Exactly solvable pieces for the spin-5/2 Heisenberg model on a partly triangle-decorated square-octagon lattice, J = (1, 1, 1)

Spins 5/2 sit on the infinite square-octagon lattice with an extra site joined to both ends of each bond of one kind. Its 2D cell has eight sites (A1 to A4, B1 to B4), and A4(0,−1) is A4 shifted by (0,−1) cells. Each cell's 14 bonds form three symmetry classes:
class 1, J₁ = 1: A1–A2, A1–A3, A2–A4, A3–A4 (original bonds, making squares)
class 2, J₂ = 1: A1–B1, A1–B4, A2–B1, A2–B2, A3–B3, A3–B4, A4–B2, A4–B3 (making octagons)
class 3, J₃ = 1: A1–A4(0,−1), A2–A3(−1,0) (original bonds, making dimers)
H = Σ J Sᵢ·Sⱼ counts each bond once, with ħ = 1. Bound the ground-state energy per site, e.

Decimal bounds are rounded outwards (lower ones down, upper ones up). Gaps and percentages come from the printed numbers.

Let cₖ be the mean of ⟨S·S⟩ over class k. The classes have 1/2, 1 and 1/4 bonds per site, so e = (1/2)c₁ + c₂ + (1/4)c₃. An operator inequality on a small piece, averaged over its symmetry copies, constrains c₁, c₂ and c₃ in any state. Minimizing e under such constraints gives a lower bound. A piece's sites are numbered as listed, and a sum of spins shares its letter with its quantum number.

Single bonds allow −35/4 ≤ c₁, c₂, c₃ ≤ 25/4, so e ≥ −245/16, with the optimum c = (−35/4, −35/4, −35/4).

Stars.
(a) On the three-arm star {A1, B1, B4, A4(0,−1)}, K = S₂+S₃+S₄ and T = S₁+K give S₁·K = (1/2)T(T+1) − (1/2)K(K+1) − 35/8, with minimum −85/4 at (K, T) = (15/2, 5) (next −75/4 at (13/2, 4), then −65/4 at (11/2, 3)). Its bonds 1–2, 1–3 (class 2) and 1–4 (class 3) give 2c₂ + c₃ ≥ −85/4, which the last optimum's −105/4 violates.
(b) On the four-arm star {A1, A2, A3, B1, B4}, K = S₂+S₃+S₄+S₅ and T = S₁+K give S₁·K = (1/2)T(T+1) − (1/2)K(K+1) − 35/8, with minimum −55/2 at (K, T) = (10, 15/2) (next −25 at (9, 13/2), then −45/2 at (8, 11/2)). Its bonds 1–2, 1–3 (class 1) and 1–4, 1–5 (class 2) give 2c₁ + 2c₂ ≥ −55/2, which the last optimum's −35 violates.
By (a) and (b), e = (1/4)(2c₂ + c₃) + (1/4)(2c₁ + 2c₂) ≥ −85/16 − 55/8 = −195/16, now at c = (−25/4, −15/2, −25/4).

Simplices.
(c) On the triangle {A1, A2, B1}, T = S₁+S₂+S₃ gives S₁·S₂ + S₁·S₃ + S₂·S₃ = (1/2)T(T+1) − 105/8, with minimum −51/4 at T = 1/2 (next −45/4 at 3/2, then −35/4 at 5/2). Its bonds 1–2 (class 1) and 1–3, 2–3 (class 2) give c₁ + 2c₂ ≥ −51/4, which the last optimum's −85/4 violates.
By c₃ ≥ −35/4 and (c), e = (1/4)c₃ + (1/2)(c₁ + 2c₂) ≥ −35/16 − 51/8 = −137/16, now at c = (−1/4, −25/4, −35/4).

Complete multipartite pieces gain nothing, as c = (−1/4, −25/4, −35/4) still satisfies the one inequality kept for these pieces: 4c₁ ≥ −30, from equal weights on the square {A1, A4, A2, A3} (opposite corners first).

Pieces with weighted inner bonds.
(d) On the 6-site piece {A1, A4(0,−1), A2, B1, A3, B4}, K = S₃+S₄, L = S₅+S₆, M = S₂+K+L and T = S₁+M give 4S₁·M + 5S₅·S₆ + 5S₃·S₄ = 2T(T+1) − 2M(M+1) + (5/2)L(L+1) + (5/2)K(K+1) − 105, with minimum −265/2 at (K, L, M, T) = (1, 1, 9/2, 2), (1, 2, 11/2, 3) and (2, 2, 13/2, 4) (next −255/2), up to swapping like groups of sites. Its bonds 1–3, 1–5 (class 1), 1–4, 1–6, 3–4, 5–6 (class 2) and 1–2 (class 3), counted with their weights, give 8c₁ + 18c₂ + 4c₃ ≥ −265/2, which the last optimum's −299/2 violates.
(e) On the 6-site piece {A1, A4(0,−1), A2, B1, A3, B4}, K = S₃+S₄, L = S₅+S₆, M = S₂+K+L and T = S₁+M give 6S₁·M + 5S₅·S₆ + 5S₃·S₄ = 3T(T+1) − 3M(M+1) + (5/2)L(L+1) + (5/2)K(K+1) − 455/4, with minimum −170 at (K, L, M, T) = (2, 2, 13/2, 4), (2, 3, 15/2, 5) and (3, 3, 17/2, 6) (next −165), up to swapping like groups of sites. Its bonds 1–3, 1–5 (class 1), 1–4, 1–6, 3–4, 5–6 (class 2) and 1–2 (class 3), counted with their weights, give 12c₁ + 22c₂ + 6c₃ ≥ −170, which the last optimum's −193 violates.
By (d) and (e), e = (1/40)(8c₁ + 18c₂ + 4c₃) + (1/40)(12c₁ + 22c₂ + 6c₃) ≥ −53/16 − 17/4 = −121/16, now at c = (−7/20, −23/4, −131/20).

Trial states give upper bounds.
Point the spins in a plane, with A1 at 0°, A2 at 120°, A3 at 120°, A4 at 0°, B1 at 240°, B2 at 240°, B3 at 240°, B4 at 240°, and turn them by 180° and 180° per cell along the two axes. Then c₁ = (25/4)cos 120°, c₂ = (25/4)cos 120° and c₃ = (25/4)cos 180°, so e ≤ −25/4 = −6.25.
Put A3, A4 and B1 down and A1, A2, B2, B3 and B4 up in every cell. Then 2 of 4, 6 of 8 and 2 of 2 bonds are antiparallel, so c = (0, −25/8, −25/4) and e ≤ −75/16 = −4.6875.
On each antiparallel bond, with i up and j down, now apply exp(−2iθ SˣᵢSʸⱼ), and write s = sin θ, u = cos θ. These gates commute, and a partner of spin S shortens a site's mean spin by u^(2S). Summing 2S over a site's partners gives m = 15 (A1, A2), 20 (A3, A4), 10 (B1, B3) and 5 (B2, B4). With g = uᵐ⁻¹, a gated bond's ⟨S·S⟩ is multiplied by gᵢgⱼ + s(gᵢ + gⱼ), and any other's by u^(2S) for each partner that its ends don't share:
  c₁ = (25/16)u²⁰ + (25/16)u³⁰ − (25/8)u³³ − (25/8)su¹⁴ − (25/8)su¹⁹
  c₂ = (25/16)u¹⁰ − (25/8)u²³ − (25/16)u²⁸ − (25/16)su⁴ − (25/8)su⁹ − (25/16)su¹⁴ − (25/8)su¹⁹
  c₃ = −(25/4)u³³ − (25/4)su¹⁴ − (25/4)su¹⁹
At s = 0.09, c ≈ (−0.43508, −3.54276, −6.51717) and e ≤ −5.3895.
Or isolate the tailed triangles {A2, B2, A1, B1} and {A3, B4, A4, B3}, repeated in every cell. Rotation-averaged ground states make all other bonds vanish. On {A2, B2, A1, B1}, K = S₃+S₄, L = S₂+K and T = S₁+L give S₁·L + S₃·S₄ = (1/2)T(T+1) − (1/2)L(L+1) + (1/2)K(K+1) − 105/8, with minimum −39/2 at (K, L, T) = (2, 9/2, 2). So e ≤ (−2 × 39/2)/8 = −39/8 = −4.875.

Each row keeps the pieces above it, except in the last column. Gaps run from the exact fractions above to the −25/4 of the coplanar state, relative to its magnitude.
pieces added | inequalities kept for these pieces (the strongest for each left side) | e ≥ | gap | e ≥ from these and single bonds
single bonds | 6 | −15.3125 | 145% | −15.3125
stars | 13 | −12.1875 | 95% | −12.1875
simplices | 1 | −8.5625 | 37% | −8.5625
complete multipartite pieces | 1 | −8.5625 | 37% | −14.6875
pieces with weighted inner bonds | 79 | −7.5625 | 21% | −7.5625
The last column also rests on:
  for complete multipartite pieces, e = c₂ + (1/4)c₃ + (1/8)(4c₁) ≥ −35/4 − 35/16 − 15/4 = −235/16
Of the inequalities kept in all rows together, 88 aren't printed above, as no bound in the table needs them.

So −7.5625 ≤ e ≤ −6.2500. The coplanar state, with c = (−25/8, −25/8, −25/4), leaves slack 105/4 in (d) and 105/4 in (e). Multiplied by 1/40 and 1/40, that is 50% and 50% of the gap of 21/16. With e ≤ −25/4, single bonds and the lettered inequalities force c₂ ≤ 0.313; c₃ ≤ 0.500.

Varying J₂ alone also uses:
  2c₁ + c₃ ≥ −85/4, from equal weights on the three-arm star {A1, A2, A3, A4(0,−1)}
  c₁ + 4c₂ ≥ −95/4, from weights 2 (1–2, 1–3) and 1 (2–3) on the triangle {B1, A1, A2}
  16c₁ + 26c₂ + 8c₃ ≥ −435/2, from weights 8 (1–2, 1–3, 1–4, 1–5, 1–6) and 5 (3–4, 5–6) on the 6-site piece {A1, A4(0,−1), A2, B1, A3, B4}
The bound is then a broken line:
J₂ | optimal c | e ≥
0 to 13/16 | (−25/4, −95/52, −35/4) | −85/16 − (95/52)J₂
13/16 to 11/12 | (−19/4, −11/4, −35/4) | −73/16 − (11/4)J₂
11/12 to 9/8 | (−7/20, −23/4, −131/20) | −29/16 − (23/4)J₂
9/8 to 2 | (95/44, −285/44, −365/44) | −175/176 − (285/44)J₂